Order of two Bloch levels at Z in an orthorhombic lattice with space group Pmmm

A particle in the infinite continuum has H = −∇² + V, with

V = −0.2 C₁ + 0.2 C₂ + 0.2 C₃
C₁ = cos x
C₂ = cos x cos y
C₃ = cos x cos z

The coordinates are the phases bᵢ·r of the cell's reciprocal basis, so ∇² = ∂x² + 1.5∂y² + 2∂z², with energies in units of ħ²b₁²/2m. Reciprocal vectors G = (h, j, l) have integer entries, and |G|² = h² + 1.5j² + 2l².

At Bloch vector k = (0, 0, 1/2), sector A is even under (x, y, z) → (−x, y, z), (x, −y, z) and (x, y, −z). Sector B is even under (−x, y, z) and (x, −y, z), and odd under (x, y, −z). Bound their lowest levels, E_A and E_B, and Δ = E_B − E_A.

Bounds are rounded outwards (lower ones down, upper ones up). Percentages, and bounds on Δ for this V, come from the printed numbers.

Term by term, V ≥ v = −(0.2×1 + 0.2×1 + 0.2×1) = −0.6.

Sector A has symmetrized waves of kinetic energy 0.5, 1.5, 2, …, of which nine are needed.

function | kinetic energy t | mean square
f₁ = cos(z/2) | 0.5 | 1/2
f₂ = cos x cos(z/2) | 1.5 | 1/4
f₃ = cos y cos(z/2) | 2 | 1/4
f₄ = cos x cos y cos(z/2) | 3 | 1/8
f₅ = cos 2x cos(z/2) | 4.5 | 1/4
f₆ = cos(3z/2) | 4.5 | 1/2
f₇ = cos x cos(3z/2) | 5.5 | 1/4
f₈ = cos 2x cos y cos(z/2) | 6 | 1/8
f₉ = cos 2x cos(3z/2) | 8.5 | 1/4

C₁f₁ = f₂
C₂f₁ = f₄
C₃f₁ = (1/2) f₂ + (1/2) f₇
Vf₁ = −0.1 f₂ + 0.2 f₄ + 0.1 f₇
C₁f₂ = (1/2) f₁ + (1/2) f₅
C₂f₂ = (1/2) f₃ + (1/2) f₈
C₃f₂ = (1/4) f₁ + (1/4) f₅ + (1/4) f₆ + (1/4) f₉
Vf₂ = −0.05 f₁ + 0.1 f₃ − 0.05 f₅ + 0.05 f₆ + 0.1 f₈ + 0.05 f₉

So f₁ has energy θ = 0.5, and squared couplings (after normalization) w₂ = 0.1²/2 = 0.005, w₄ = 0.2²/4 = 0.01 and w₇ = 0.1²/2 = 0.005. Orthogonal to f₁ and f₂, H ≥ t + v ≥ 2 − 0.6 = 1.4. So E = 0.4886 is a lower bound if the Schur complement of H − E on f₁ and f₂ is nonnegative. Each other function lowers that by at most the product of its couplings over t + v − E, which leaves 1/2 × [[a, b], [b, c]], with
a = 0.0114 − 0.01/1.9114 − 0.005/4.4114 ≥ 0.00503
c = 0.5057 − 0.005/0.9114 − 0.00375/3.4114 − 0.0025/4.9114 − 0.00125/7.4114 ≥ 0.49843
b = −0.05
As a > 0 and ac ≥ b², E_A ≥ 0.4886. From above, f₁ + u f₂ has energy (0.5 − 0.1 u + 0.75 u²)/(1 + 0.5 u²), and u = 0.1 gives E_A ≤ 0.4951.

Sector B starts at t = 0.5, 1.5, 2, …, of which nine are needed.

function | t | mean square
g₁ = sin(z/2) | 0.5 | 1/2
g₂ = cos x sin(z/2) | 1.5 | 1/4
g₃ = cos y sin(z/2) | 2 | 1/4
g₄ = cos x cos y sin(z/2) | 3 | 1/8
g₅ = cos 2x sin(z/2) | 4.5 | 1/4
g₆ = sin(3z/2) | 4.5 | 1/2
g₇ = cos x sin(3z/2) | 5.5 | 1/4
g₈ = cos 2x cos y sin(z/2) | 6 | 1/8
g₉ = cos 2x sin(3z/2) | 8.5 | 1/4

C₁g₁ = g₂
C₂g₁ = g₄
C₃g₁ = −(1/2) g₂ + (1/2) g₇
Vg₁ = −0.3 g₂ + 0.2 g₄ + 0.1 g₇
C₁g₂ = (1/2) g₁ + (1/2) g₅
C₂g₂ = (1/2) g₃ + (1/2) g₈
C₃g₂ = −(1/4) g₁ − (1/4) g₅ + (1/4) g₆ + (1/4) g₉
Vg₂ = −0.15 g₁ + 0.1 g₃ − 0.15 g₅ + 0.05 g₆ + 0.1 g₈ + 0.05 g₉

Here θ = 0.5, and w₂ = 0.3²/2 = 0.045, w₄ = 0.2²/4 = 0.01 and w₇ = 0.1²/2 = 0.005. Keeping g₁ and g₂, with E = 0.45 below 2 − 0.6:
a = 0.05 − 0.01/1.95 − 0.005/4.45 ≥ 0.04374
c = 0.525 − 0.005/0.95 − 0.01375/3.45 − 0.0025/4.95 − 0.00125/7.45 ≥ 0.51507
b = −0.15
As a > 0 and ac ≥ b², E_B ≥ 0.45. From above, g₁ + u g₂ has energy (0.5 − 0.3 u + 0.75 u²)/(1 + 0.5 u²), and u = 0.29 gives E_B ≤ 0.4569.

So far −0.0451 ≤ Δ ≤ −0.0317, which already puts B lower. Now let P project on a sector's n functions of least kinetic energy, listed above or not. Ritz's upper bound ignores the rest. Schur's lower bound keeps the couplings to them, but lowers V to −0.6 among them. Aronszajn's lowers W = V + 0.6 ≥ 0 to WP(PWP)⁻¹PW, and also bounds the second level, which Temple's inequality needs.

sector | n | Ritz (upper) | Schur | Aronszajn | Temple | (upper − best lower)/splitting | time
A | 1 | 0.500 | 0.481 | 0.482 | 0.452 | 46% | 4 ms
A | 3 | 0.4950 | 0.4885 | 0.4886 | 0.4797 | 17% | 4 ms
A | 7 | 0.489979 | 0.489958 | 0.489958 | 0.489863 | 0.054% | 5 ms
A | 17 | 0.48996046 | 0.48996032 | 0.48996032 | 0.48995879 | 0.00036% | 5 ms
B | 1 | 0.500 | 0.403 | 0.415 | 0.391 | 219% | 4 ms
B | 3 | 0.4567 | 0.4498 | 0.4501 | 0.4410 | 17% | 4 ms
B | 7 | 0.45129 | 0.45117 | 0.45117 | 0.45072 | 0.31% | 4 ms
B | 17 | 0.45118512 | 0.45118480 | 0.45118481 | 0.45118185 | 0.00080% | 4 ms

Hence −0.03877565 ≤ Δ ≤ −0.03877520, and B is lower. Among all the levels at this k (uncertified), E_A is band 2 and E_B is band 1.

First-order perturbation theory gives Δ = 0, missing the splitting. Second order gives 0.5 − 0.005/1 − 0.01/2.5 − 0.005/5 ≈ 0.490000 for A, which is provably too high, by about 0.10% of |Δ|. For B it gives 0.5 − 0.045/1 − 0.01/2.5 − 0.005/5 ≈ 0.450000, which is provably too low, by about 3.1% of |Δ|.

By Hellmann–Feynman, ⟨C⟩ is a level's slope in that term's amplitude. Every term has mean 0 in f₁ and g₁. The means in the converged states are uncertified, and the last column is proved.

term | mean in state A | in state B | Δ without the term
C₁ | 0.10 | 0.28 | [−0.000001, 0.000001]
C₂ | −0.04 | −0.04 | [−0.0385, −0.0384]
C₃ | 0.04 | −0.15 | [−0.000001, 0.000001]